Magnetization steps of spins 3/2 on an 11-site fragment of the face-centred cubic lattice

All 11 sites have spin s = 3/2. H = Σ J Sᵢ·Sⱼ over 20 bonds:
J = 1 on the path 7–8–…–11, 1–2, 1–7, 1–8, 2–3, 2–7, 2–8, 3–8, 3–9, 4–5, 4–9, 4–10, 5–6, 5–10, 5–11, 6–10, 6–11
Bound the lowest energy E(S) of each total spin. With M the total Sᶻ, which M are provably the ground state's in H − hM?

Bounds on E(S) are rounded outwards (lower ones down, upper ones up), and the largest ε is rounded up. Gaps, steps and percentages come from the printed numbers.

The polarized state has E(33/2) = 20×2.25 = 45. A magnon Σ uᵢS⁻ᵢ lowers this by ε if εuᵢ = Σⱼ J sⱼ(uᵢ − uⱼ). Here Σⱼ J sⱼ is 4.5 on {1,3,4,6,7,11}, 6 on {2,5,9} and 7.5 on {8,10}, which leads to ε(ε − 6)²(ε⁴ − 21ε³ + 144ε² − (675/2)ε + 1053/8)(ε⁴ − 27ε³ + 261ε² − 1053ε + 11583/8) = 0. The largest ε is the top root of ε⁴ − 27ε³ + 261ε² − 1053ε + 11583/8, just under 9.6464. With each spin split into 2s spins 1/2, magnons are bosons whose hard cores and SᶻSᶻ repulsion (J > 0) only raise the energy, so E(33/2 − k) ≥ 45 − 9.6464k, and ε is the saturation field.

For S = 21/2, split H − 6.5M into solvable pieces, whose minima add up to a lower bound. S(A) sums the spins on the sites A, and a ⊗ b → c gives the sizes of two spins and of their sum. M′ is a piece's own M:
  0.2 S₁·S₇ − 0.6M′ is least at 3/2 ⊗ 3/2 → 2: 0.2×(−0.75) − 0.6×2 = −1.35; likewise S₆·S₁₁
  0.6 S₂·S₃ − 1.6M′ is least at 3/2 ⊗ 3/2 → 2: 0.6×(−0.75) − 1.6×2 = −3.65; likewise S₄·S₅
  0.2 S₂·S(1,3,7) − 1.2M′ is least at 3/2 ⊗ 9/2 → 5: 0.2×0.75 − 1.2×5 = −5.85; likewise S₅·S(4,6,11)
  0.2 S₈·S(1,7,9) − 0.8M′ is least at 3/2 ⊗ 9/2 → 3: 0.2×(−8.25) − 0.8×3 = −4.05; likewise S₁₀·S(6,9,11)
  0.2 S₉·S(3,4) − 0.9M′ is least at 3/2 ⊗ 3 → 7/2: 0.2×0 − 0.9×(7/2) = −3.15
  0.1 S(2,3,8)² − 0.5M′ is least at spin 3/2: 0.1×3.75 − 0.5×(3/2) = −0.375; likewise S(4,5,10)²
  0.4 S(3,8,9)² − 2M′ is least at spin 3/2: 0.4×3.75 − 2×(3/2) = −1.5; likewise S(4,9,10)²
  0.4 S(1,2,7,8)² − 3.2M′ is least at spin 3: 0.4×12 − 3.2×3 = −4.8; likewise S(5,6,10,11)²
Bonds in several pieces get their full J: 0.8 + 0.2 = 1 on 1–2, 1–7, 1–8, 2–8, 3–8, 3–9, 8–9; 0.6 + 2×0.2 = 1 on 2–3 (and bonds equivalent by symmetry). The pieces' fields total 3.2 + 1.2 + 0.8 + 0.6 = 5.8 on 1, 6, 7, 11; 3.2 + 1.6 + 1.2 + 0.5 = 6.5 on 2, 5; 2 + 1.6 + 1.2 + 0.9 + 0.5 = 6.2 on 3, 4; 3.2 + 2 + 0.8 + 0.5 = 6.5 on 8, 10; 2×2 + 0.9 + 2×0.8 = 6.5 on 9. The field missing on single spins costs at most 4×0.7×(3/2) + 2×0.3×(3/2) = 5.1. Subtract the squares' s(s+1) terms, 23.25. The sum is −2×1.35 − 2×3.65 − 2×5.85 − 2×4.05 − 3.15 − 2×0.375 − 2×1.5 − 2×4.8 − 5.1 − 23.25 = −74.65, so at M = S, E(S) ≥ −74.65 + 6.5S.

A moment bound minimizes ⟨H⟩ requiring only ⟨O†O⟩ ≥ 0 for spin polynomials O of a given degree (at degree 3, scalars and vectors on connected sites), and that S² acts as S(S+1) in the moments used. From degree 2 it also uses two facts about a sector's lowest state: ⟨[H, Sᵢ·Sⱼ×Sₖ]⟩ = 0, and ⟨[O, [H, O]]⟩ ≥ 0 for O = Σ c Sᵢ·Sⱼ. At S = 21/2 the sizes are 21 (<0.1 s), 442 (0.5 s) and 2057 (4 s) moments. Certified bounds on E(S), with the pieces retuned for each S:
S | multiplets | magnons ≥ | pieces ≥ | degree 1 ≥ | degree 2 ≥ | degree 3 ≥ | trial ≤
31/2 | 10 | 35.353 | 34.687 | 19.424 | 35.208 | 35.353 | 35.354
29/2 | 55 | 25.707 | 24.418 | 11.024 | 26.216 | 26.413 | 26.421
27/2 | 220 | 16.060 | 15.831 | 3.217 | 17.941 | 18.157 | 18.197
25/2 | 704 | 6.414 | 7.395 | −3.492 | 10.316 | 10.519 | 10.547
23/2 | 1892 | −3.232 | 0.250 | −9.248 | 3.301 | 3.456 | 3.539
21/2 | 4400 | −12.879 | −6.400 | −14.456 | −3.107 | −3.070 | −3.067
19/2 | 9020 | −22.525 | −12.300 | −19.111 | −8.263 | −7.991 | −7.944
17/2 | 16,500 | −32.172 | −17.522 | −23.204 | −12.861 | −12.668 | −12.631
15/2 | 27,148 | −41.818 | −22.000 | −26.716 | −16.912 | −16.685 | −16.510
13/2 | 40,348 | −51.464 | −25.500 | −29.611 | −20.410 | −20.158 | −20.082
11/2 | 54,220 | −61.111 | −28.534 | −31.819 | −23.334 | −23.065 | −22.884
9/2 | 65,680 | −70.757 | −31.000 | −33.200 | −25.629 | −25.348 | −25.286
7/2 | 71,060 | −80.404 | −32.800 | −33.680 | −26.937 | −26.604 | −26.521
5/2 | 67,232 | −90.050 | −33.000 | −33.751 | −27.547 | −27.194 | −26.893
3/2 | 52,844 | −99.696 | −33.000 | −33.751 | −27.804 | −27.462 | −27.213
1/2 | 29,150 | −109.343 | −33.000 | −33.751 | −27.824 | −27.491 | −27.213

Relative to the spectrum's width, about 45 + 27.213 = 72.213, the worst gaps to the trial energies are 114% for magnons (at S = 1/2), 8.7% for pieces (at S = 7/2), 22% for degree 1 (at S = 31/2), 0.91% for degree 2 (at S = 5/2) and 0.42% for degree 3 (at S = 5/2).

M = S is lowest wherever its trial energy − hS is below the lower bound − hS′ of every other spin S′. That proves these steps below saturation:
  M = 7/2 between h = −26.521 + 27.194 = 0.673 and −25.348 + 26.521 = 1.173
  M = 9/2 between h = −25.286 + 26.604 = 1.318 and −23.065 + 25.286 = 2.221
  M = 11/2 between h = −22.884 + 25.348 = 2.464 and −20.158 + 22.884 = 2.726
  M = 13/2 between h = −20.082 + 23.065 = 2.983 and −16.685 + 20.082 = 3.397
  M = 15/2 between h = −16.51 + 20.158 = 3.648 and −12.668 + 16.51 = 3.842
  M = 17/2 between h = −12.631 + 16.685 = 4.054 and −7.991 + 12.631 = 4.64
  M = 19/2 between h = −7.944 + 12.668 = 4.724 and −3.07 + 7.944 = 4.874
  M = 21/2 between h = −3.067 + 7.991 = 4.924 and 3.456 + 3.067 = 6.523
  M = 23/2 between h = 3.539 + 3.07 = 6.609 and 10.519 − 3.539 = 6.98
  M = 25/2 between h = 10.547 − 3.456 = 7.091 and 18.157 − 10.547 = 7.61
  M = 27/2 between h = 18.197 − 10.519 = 7.678 and 26.413 − 18.197 = 8.216
  M = 29/2 between h = 26.421 − 18.157 = 8.264 and 35.353 − 26.421 = 8.932
  M = 31/2 between h = 35.354 − 26.413 = 8.941 and 45 − 35.354 = 9.646
The widest of these, at 7/11 of the full M, spans 17% of the saturation field. The table leaves M = 1/2, 3/2 and 5/2 undecided.